Casimir inequalities for the spin-(1, ½) Heisenberg zigzag ladder with unequal legs

Each cell n ∈ ℤ has spins aₙ and bₙ of lengths 1 and ½ (ħ = 1), and

H = Σₙ [aₙ·bₙ + bₙ·aₙ₊₁ + 2 aₙ·aₙ₊₁ − 2 bₙ·bₙ₊₁].

Bound the ground-state energy per cell, e, in exact rationals by adding angular momenta.

Bounds and percentage ranges are rounded outwards (lower ends down, upper ends up), but a fraction's decimal after ≈ is rounded to the nearest. The gap and percentages come from the printed bounds.

Averaged over n, let x = ⟨aₙ·bₙ + bₙ·aₙ₊₁⟩/2, y = ⟨aₙ·aₙ₊₁⟩ and z = ⟨bₙ·bₙ₊₁⟩, so that e = 2x + 2y − 2z. A block here is two groups of spins, with one coupling inside each and one between them. The pairs in a group of total length A add up to [A(A + 1) − Σs(s + 1)]/2, and groups of lengths A ≥ B have a scalar product in [−B(A + 1), AB]. A block's lowest level, averaged over its images under the lattice's symmetries, is a linear inequality on the means, and a linear program combines these.

Single bonds give x ≥ −1, y ≥ −2 and z ≤ 1/4, so e ≥ −2 − 4 − 1/2 = −13/2 = −6.5.

Blocks of three spins:
- (a₁ + b₁ + a₂)² ≥ 3/4 (spin ½ or more) puts its three pairs' sum at or above (3/4 − 2×2 − 3/4)/2, so 2x + y ≥ −2 (the last optimum had −4).
- a₂·(a₁ + a₃) ≥ −1×(2 + 1), so y ≥ −3/2 (was −2).
Then e = (2x + y) + y − 2z ≥ −2 − 3/2 − 1/2 = −4. An optimal point is x = −1/4, y = −3/2, z = 1/4. Such blocks of four, five or six gain nothing in x, y and z alone.

Bring in the uncoupled p = ⟨aₙ·bₙ₊₁ + bₙ·aₙ₊₂⟩/2 and q = ⟨aₙ·aₙ₊₂⟩, which must cancel in the end:
- With a₁ + b₁ + b₂ + a₃ of length 0, 1, 2 or 3, 3 a₂·(a₁ + b₁ + b₂ + a₃) + a₁·b₁ + a₁·b₂ + a₁·a₃ + b₁·b₂ + b₁·a₃ + b₂·a₃ is at least 0 − 11/4 = −11/4, −6 − 7/4 = −31/4, −9 + 1/4 = −35/4 or −12 + 13/4 = −35/4, so 8x + 6y + z + 2p + q ≥ −35/4.
- With a₁ + b₁ + a₃ of length ½, 3/2 or 5/2, 5 a₂·(a₁ + b₁ + a₃) + 2 (a₁·b₁ + a₁·a₃ + b₁·a₃) is at least −5 − 4 = −9, −25/2 − 1 = −27/2 or −35/2 + 4 = −27/2, so 7x + 10y + 2p + 2q ≥ −27/2.
- With a₁ + b₁ and b₂ + a₃ of lengths (½, ½), (½, 3/2), (3/2, ½) or (3/2, 3/2), −3 (a₁ + b₁)·(b₂ + a₃) + a₁·b₁ + 3 b₂·a₃ is at least −3/4 − 1 − 3 = −19/4, −9/4 − 1 + 3/2 = −7/4, −9/4 + 1/2 − 3 = −19/4 or −27/4 + 1/2 + 3/2 = −19/4, so 4x − 3z − 6p − 3q ≥ −19/4.
- With a₁ + b₁ of length ½ or 3/2, −3 a₃·(a₁ + b₁) + 2 a₁·b₁ is at least −3/2 − 2 = −7/2 or −9/2 + 1 = −7/2, so 2x − 3p − 3q ≥ −7/2.
Then e = (1/13)(8x + 6y + z + 2p + q) + (2/13)(7x + 10y + 2p + 2q) + (1/39)(4x − 3z − 6p − 3q) + (4/39)(2x − 3p − 3q) − 2z ≥ −35/52 − 27/13 − 19/156 − 14/39 − 1/2 = −97/26 ≈ −3.7308. An optimal point is x = −5/26, y = −37/26, z = 1/4, p = 1/26, q = 1.

All two-group blocks of up to six among seven consecutive spins (ordered a₁, b₁, a₂, …), with 9 unknowns, stay at −97/26. The uncoupled p and q were picked with hindsight, by trying subsets of the means in this program's certificate.

From above, take products of blocks in which two groups at full length are coupled to their least total spin. The projection theorem gives the moments, and a bond between blocks has their product. Periods of 1, 2, 3 and 4 cells were searched.
- Single spins, repeated every two cells: point a₁ up and b₁, a₂, b₂ down. Then x = (−2×1/2 + 2×1/2)/4 = 0, y = −1 and z = 1/4, so e ≤ −5/2 = −2.5.
- Pairs: nothing lower was found.
- Up to four spins, repeated every four cells: couple a₂ + b₃ + a₄ (spin 5/2) with a₃ to total spin 3/2, pointing down, so that, for example, ⟨a₃·b₃⟩ = −7/10, ⟨a₂·a₃⟩ = −7/5, ⟨bᶻ₃⟩ = −21/50, ⟨aᶻ₂⟩ = −21/25 and ⟨aᶻ₃⟩ = 3/5; point a₁ up and b₁, b₂, b₄ down. Then x = (−2×1/2 + 3×21/50 − 7/10 − 3/10 + 1/2)/8 = −3/100, y = (−2×21/25 − 2×7/5)/4 = −28/25 and z = (2×1/4 + 2×21/100)/4 = 23/100, so e ≤ −69/25 = −2.76.

Numerically, weighted clusters of 10 spins certify e ≥ −3.460 (1 s for the best cluster tried), and a matrix-product state of bond dimension 32 certifies e ≤ −3.350 (0.8 s). The gap between the rational bounds −97/26 and −69/25 is 0.971, about 29% of |e| ≈ 3.350. By the numerical bounds, the rational lower bound's own error is 27 to 40% of that gap.

The matrix-product state has x = −0.0783, y = −1.3512, z = 0.2456, p = −0.0219 and q = 0.7736 (uncertified). Its excess over −97/26, which includes its own error, is the sum of each inequality's slack times its multiplier:

inequality | slack | multiplier | product
8x + 6y + z + 2p + q ≥ −35/4 | 0.9918 | 1/13 | 0.0763
7x + 10y + 2p + 2q ≥ −27/2 | 0.9433 | 2/13 | 0.1451
4x − 3z − 6p − 3q ≥ −19/4 | 1.5106 | 1/39 | 0.0387
2x − 3p − 3q ≥ −7/2 | 1.0883 | 4/39 | 0.1116
z ≤ 1/4 | 0.0044 | 2 | 0.0088

These products, from the rounded means, add up to 0.3805.